Is there a complete gap above band 1 of a hexagonal lattice with space group P6?

An atom in the infinite continuum has H = −∇² + V with

V = 2 cos z + 2 [cos x + cos y + cos(x − y)] sin z − [cos(3x − y) + cos(2x − 3y) + cos(x + 2y)].

The coordinates are the phases bᵢ·r of the cell's reciprocal basis, so ∇² = ∂x² + ∂x∂y + ∂y² + 1.5∂z², with energies in units of ħ²b₁²/2m. Reciprocal vectors G = (h, j, l) have integer entries, and |G|² = h² + hj + j² + 1.5l². Bound Δ = min E₂(k) − max E₁(k), over the whole Brillouin zone of the primitive cell.

Bounds are rounded outwards (lower ones down, upper ones up), and squared distances are rounded up. Percentages and bounds on Δ come from the printed numbers, unless marked “before rounding” or “by slope”.

Term by term V ≥ −(2×1 + 2×3 + 1×3) = −11, and subdividing the cell proves V ≥ v = −9.33. Treated as separate oscillators (uncertified), the wells give Δ ≈ 2.5.

well at (in units of π) | per primitive cell | V | curvatures κ | quanta √(2κ) | lowest level
(0, 0, 1.40) | 1 | −9.32 | 9.49, 13.3, 13.3 | 4.36, 5.16, 5.16 | −1.98
(0.30, 0.90, 0.81) | 6 | −5.31 | 2.86, 10.0, 11.9 | 2.39, 4.47, 4.88 | 0.56

Symmetry and time reversal leave 1/12 of the zone, a polyhedron with corners Γ = (0, 0, 0), K′ = (2/3, −1/3, 0), K = (1/3, 1/3, 0), A = (0, 0, 1/2), H′ = (2/3, −1/3, 1/2) and H = (1/3, 1/3, 1/2), where |k|² ≤ 17/24. Plane waves up to a cutoff give upper bounds. On the rest H(k) ≥ d(G) = (|G| − |k|max)² − 9.33. If every d exceeds −1.1, subtracting Σ V|G⟩⟨G|V/(d + 1.1) over them (Schur) gives a lower matrix, whose levels below −1.1 are lower bounds at every k. Where a coarse search puts the edges, the two matrices give:

G² up to | waves | least d | E₁ at H′ | E₂ at Γ
3 | 27 | (√4 − 0.842)² − 9.33 ≈ −8.0 | ≤ −1.57, no lower bound | ≤ −0.88, no lower bound
6 | 59 | (√7 − 0.842)² − 9.33 ≈ −6.1 | ≤ −2.18, no lower bound | ≤ −1.10, no lower bound
10.5 | 149 | (√12 − 0.842)² − 9.33 ≈ −2.5 | ≤ −2.84, no lower bound | ≤ −1.31, no lower bound
16.5 | 271 | (√17.5 − 0.842)² − 9.33 ≈ 1.8 | [−3.19, −2.99] | [−1.360, −1.342]
22.5 | 451 | (√24 − 0.842)² − 9.33 ≈ 7.1 | [−3.047, −3.031] | [−1.3472, −1.3455]

With 451 waves, the symmetry points and corners show that Δ ≤ −1.34 + 3.05 = 1.71:

k | levels for V = 0 | E₁ | E₂
Γ | 0, 1 (×6) | [−3.05, −3.03] | [−1.35, −1.34]
M = (1/2, 0, 0) | 1/4 (×2) | [−3.05, −3.03] | [−1.28, −1.26]
K′ | 1/3 (×3) | [−3.05, −3.03] | [−1.20, −1.19]
A | 3/8 (×2) | [−3.05, −3.03] | [−1.34, −1.33]
L = (1/2, 0, 1/2) | 5/8 (×4) | [−3.05, −3.03] | [−1.26, −1.24]
H′ | 17/24 (×6) | [−3.05, −3.03] | [−1.18, −1.17]

In between, use that H(k) − |k|² is affine in k. Cut the domain into eight cells and freeze the lowest state of each centre. Its energy is at least E₁ and convex in k, so the corners prove E₁ ≤ −2.81:

corners (worst 6 cells) | top Ritz value there
(1/3, −1/6, 1/4), K′, H′, H | −2.99, −2.85, −2.94, −2.81
(1/6, 1/6, 1/4), K′, K, H | −2.99, −2.82, −2.94, −2.84
(1/6, 1/6, 1/4), K′, (1/3, −1/6, 1/4), H | −2.99, −2.84, −2.99, −2.84
(1/3, −1/6, 1/4), A, H′, H | −2.96, −2.93, −2.92, −2.88
Γ, K′, K, (1/6, 1/6, 1/4) | −2.93, −2.88, −2.93, −2.96
(1/6, 1/6, 1/4), A, (1/3, −1/6, 1/4), H | −3.00, −2.94, −2.96, −2.89

For E₂, cut the domain afresh, and in each cell add to the lower matrix a large multiple of the projector on the centre's lowest state. That has rank one, so the least eigenvalue μ is still at most E₂. For any point c, μ − |k − c|² is concave in k, so its least value at the corners bounds the whole cell. With rounded entries this gives E₂ ≥ −1.45:

corners (worst 6 cells) | μ there | c | squared distance to c | least difference
Γ, A, (1/3, −1/6, 1/4), (1/6, 1/6, 1/4) | −1.35, −1.34, −1.31, −1.31 | (0, 0, 0.24) | 0.09, 0.11, 0.09, 0.09 | −1.45
Γ, K′, (1/3, −1/6, 1/4), (1/6, 1/6, 1/4) | −1.35, −1.22, −1.31, −1.31 | (0.2, −0.03, 0.07) | 0.05, 0.18, 0.07, 0.09 | −1.40
Γ, K′, K, (1/6, 1/6, 1/4) | −1.35, −1.22, −1.22, −1.31 | (0.2, 0, 0.05) | 0.05, 0.18, 0.18, 0.09 | −1.40
(1/3, −1/6, 1/4), A, H′, H | −1.31, −1.34, −1.20, −1.20 | (0.19, 0, 0.43) | 0.08, 0.05, 0.19, 0.19 | −1.39
(1/3, −1/6, 1/4), K′, H′, H | −1.31, −1.21, −1.19, −1.20 | (0.49, −0.01, 0.25) | 0.08, 0.18, 0.18, 0.19 | −1.39
(1/6, 1/6, 1/4), A, (1/3, −1/6, 1/4), H | −1.31, −1.34, −1.31, −1.20 | (0.18, 0.02, 0.42) | 0.07, 0.05, 0.08, 0.18 | −1.39

Conversely, E₁ ≥ −3.046 at Γ and E₂ ≤ −1.3455 there too, so Δ ≤ 1.7005. The slack is the distance to that, as a share of its size. Now bisect the worst cell repeatedly, each half keeping its parent's bound if that is better. Here the corner values and distances aren't rounded. For comparison, the last column uses only that √(E + 9.33) has slope at most 1 in k, with at least as many cells.

cells | max E₁ ≤ | min E₂ ≥ | Δ ≥ | slack | time | Δ ≥, by slope
3 + 3 | −2.76 | −1.48 | 1.28 | 25% | 1.6 s | −3.86
8 + 8 | −2.81 | −1.44 | 1.37 | 19% | 6.0 s | −3.18
40 + 40 | −2.96 | −1.37 | 1.59 | 6.5% | 36 s | −1.13
200 + 200 | −3.007 | −1.348 | 1.659 | 2.4% | 170 s | −0.01
800 + 200 | −3.024 | −1.348 | 1.676 | 1.4% | 230 s | 0.68

So 1.676 ≤ Δ ≤ 1.7005, and the gap is complete. Before rounding, the cutoff's uncertainty in the two levels behind the upper bound makes up 41% of this interval. The cells that could still hold the edges are too spread out to locate them. The oscillator estimate is about 1.5 times the gap.

The same proof at other depths gives:

V scaled by | max E₁ | min E₂ | Δ
0.25 | [0.20, 0.21] | [0.10, 0.12] | [−0.11, −0.08]
0.5 | [−0.63, −0.60] | [−0.25, −0.23] | [0.35, 0.40]
0.75 | [−1.73, −1.70] | [−0.77, −0.76] | [0.93, 0.97]
1 | [−3.046, −3.024] | [−1.348, −1.3455] | [1.676, 1.7005]

The gap opens between 0.25 and 0.5 times this depth.